Two-electron density-matrix bounds for ClBP with P–B–Cl at 135°, (5e, 4o)

The model geometry is linear, with these bond lengths in Å: B–P 1.73; B–Cl 1.69. From there the angle P–B–Cl is set to 135°. H is the Coulomb Hamiltonian of 5 electrons in the 4 natural orbitals of a ²A′ CASSCF/cc-pVDZ solution, with 16 inner orbitals (14 a′, 2 a″) kept full. This finite model is defined by its integrals in double precision, and its lower bounds say nothing about the continuum.

Orbitals (Cs labels; main atomic weights):
1 (a″): Cl 3pπ
2 (a″): π(B–P); P 3p 64%, B 2p 34%
3 (a′): in-plane π(B–P); P 3p 79%, B 2p 16%
4 (a″): π*(B–P); B 2p 58%, P 3p 36%

The determinant Φ with occupations |2210⟩ and unpaired spins up lies at −824.8777 hartree. E is H's lowest doublet eigenvalue, in millihartree (mEh) from there, and −E will be called the correlation energy. How closely does each positivity condition bound E, and what does it forbid?

Energy bounds are rounded outwards (lower ones down, upper ones up). The gaps and percentages that follow come from the printed numbers, and are rounded up where marked ≤.

⟨H⟩ is linear in the one- and two-electron density matrices (the moments), so its minimum under conditions that every state obeys is a lower bound, here certified in interval arithmetic. The minimizing moments are called the optimum. With annihilators a, occupations n = a†a and their total N, ⟨B†B⟩ ≥ 0 for any linear combination B of monomials aa (D), a†a† (Q) or a†a (G). With S_z = S = 1/2, the sum rules are ⟨X(N↑ − 3)⟩ = ⟨X(N↓ − 2)⟩ = ⟨XS₊⟩ = 0 for X = 1 or a†a. They fix 3 ↑↑, 6 ↑↓ and 1 ↓↓ electron pairs, and 0, 2 and 1 hole pairs. The 114 distinct moments fill blocks of these sizes.
operators | A′ | A″
D, Q, ΔS_z = 0 | 10 | 6
D, Q, ΔS_z = ±1 | 3 | 3
G, ΔS_z = 0 | 20 | 12
G, ΔS_z = ±1 | 10 | 6

H couples Φ by V = 93 mEh to a function with occupations |2012⟩ that lies Δ = 484 above it, so those two alone reach about Δ/2 − √(V² + Δ²/4) = −17. Full CI (9 ²A′ functions) gives a state Ψ with the leading weights |2210⟩ 0.963, |2012⟩ 0.034, |2111⟩ 0.0029 and occupations 2.000, 1.930, 1.000, 0.071. Ψ proves E ≤ −18.1872 and is numerically exact, so a lower bound's gap to that is its own slack.

In the ladder, Pauli caps each spin orbital at one electron. An eigenvalue is the least value of a condition's mean square over B with coefficients of norm 1, and the last column has those below −10⁻⁵ of the next two conditions, at each optimum.
conditions | E ≥ | gap | gap over −E | seconds | eigenvalues
D | −1009 | 990.8128 | 5448% | 0.03 | Q −1.5, G −3.8
D+Pauli | −650 | 631.8128 | 3474% | 0.02 | Q −1.0, G −2.4
DQ | −19.040 | 0.8528 | 4.7% | 0.04 | G −0.018
DG | −18.566 | 0.3788 | 2.1% | 0.06 | Q −0.0073
DQG | −18.1873 | 0.0001 | ≤ 0.00055% | 0.06 | –

D alone lets orbital 1 [Cl 3pπ] hold 2.49 electrons, and Pauli closes 36% of the D gap.

The D+Pauli optimum violates Q, for example on orbital 1 [Cl 3pπ]. For B = a†₁↑a†₁↓, B†B = (1−n₁↑)(1−n₁↓) = 1 − n₁↑ − n₁↓ + n₁↑n₁↓ has the rounded mean 0.000 in Ψ, but −0.992 in that optimum. In all, Q closes 99.9% of the D+Pauli gap. Imposing this inequality alone gives E ≥ −231, or 66% of the gain from Q.

The DQ optimum violates G, for example on orbital 3 [in-plane π(B–P)]. For B = a†₃↑a₃↓, B†B = (1−n₃↑)n₃↓ = n₃↓ − n₃↑n₃↓ has the mean 0.002 in Ψ, but −0.011 in that optimum. In all, G closes 99.99% of the DQ gap. Imposing this inequality alone gives E ≥ −18.510, or 62% of the gain from G.

The DG optimum violates Q, for example on orbitals 1 [Cl 3pπ], 2 [π(B–P)] and 4 [π*(B–P)]. Take B₁ = a†₄↑a†₄↓, B₂ = a†₂↑a†₂↓ and B₃ = a†₁↑a†₁↓.
rounded mean of | Ψ | DG
B₁†B₁ = (1−n₄↑)(1−n₄↓) = 1 − n₄↑ − n₄↓ + n₄↑n₄↓ | 0.963 | 0.961
B₂†B₂ = (1−n₂↑)(1−n₂↓) = 1 − n₂↑ − n₂↓ + n₂↑n₂↓ | 0.034 | 0.033
B₃†B₃ = (1−n₁↑)(1−n₁↓) = 1 − n₁↑ − n₁↓ + n₁↑n₁↓ | 0.000 | 0.000
B₁†B₂ = a₄↓a₄↑a†₂↑a†₂↓ = a†₂↑a†₂↓a₄↓a₄↑ | −0.180 | −0.180
B₁†B₃ = a₄↓a₄↑a†₁↑a†₁↓ = a†₁↑a†₁↓a₄↓a₄↑ | −0.013 | −0.029
B₂†B₃ = a₂↓a₂↑a†₁↑a†₁↓ = a†₁↑a†₁↓a₂↓a₂↑ | 0.002 | 0.000
For B = B₁ + 4B₂ + 4B₃, the last column gives ⟨B†B⟩ = 0.961 + 16×0.033 + 16×0.000 − 8×0.180 − 8×0.029 + 32×0.000 = −0.183, against 0.027 in Ψ. In all, Q closes 99.97% of the DG gap. Imposing this 3×3 block alone gives E ≥ −18.2136, or 93% of the gain from Q. All of Q on these 3 orbitals gives E ≥ −18.1873, or 100% of that gain.

The optima's moments, here and above, are uncertified. In this selection, n with no arrow counts both spins.
rounded mean of | Ψ | DQG | DQ
n₁ | 2.000 | 2.000 | 1.999
n₂ | 1.930 | 1.930 | 1.926
n₃ | 1.000 | 1.000 | 1.003
n₄ | 0.071 | 0.071 | 0.072
a†₄↑a†₄↓a₂↓a₂↑ | −0.180 | −0.180 | −0.190
a†₄↑a†₄↓a₁↓a₁↑ | −0.013 | −0.013 | −0.020

So −18.1873 ≤ E ≤ −18.1872.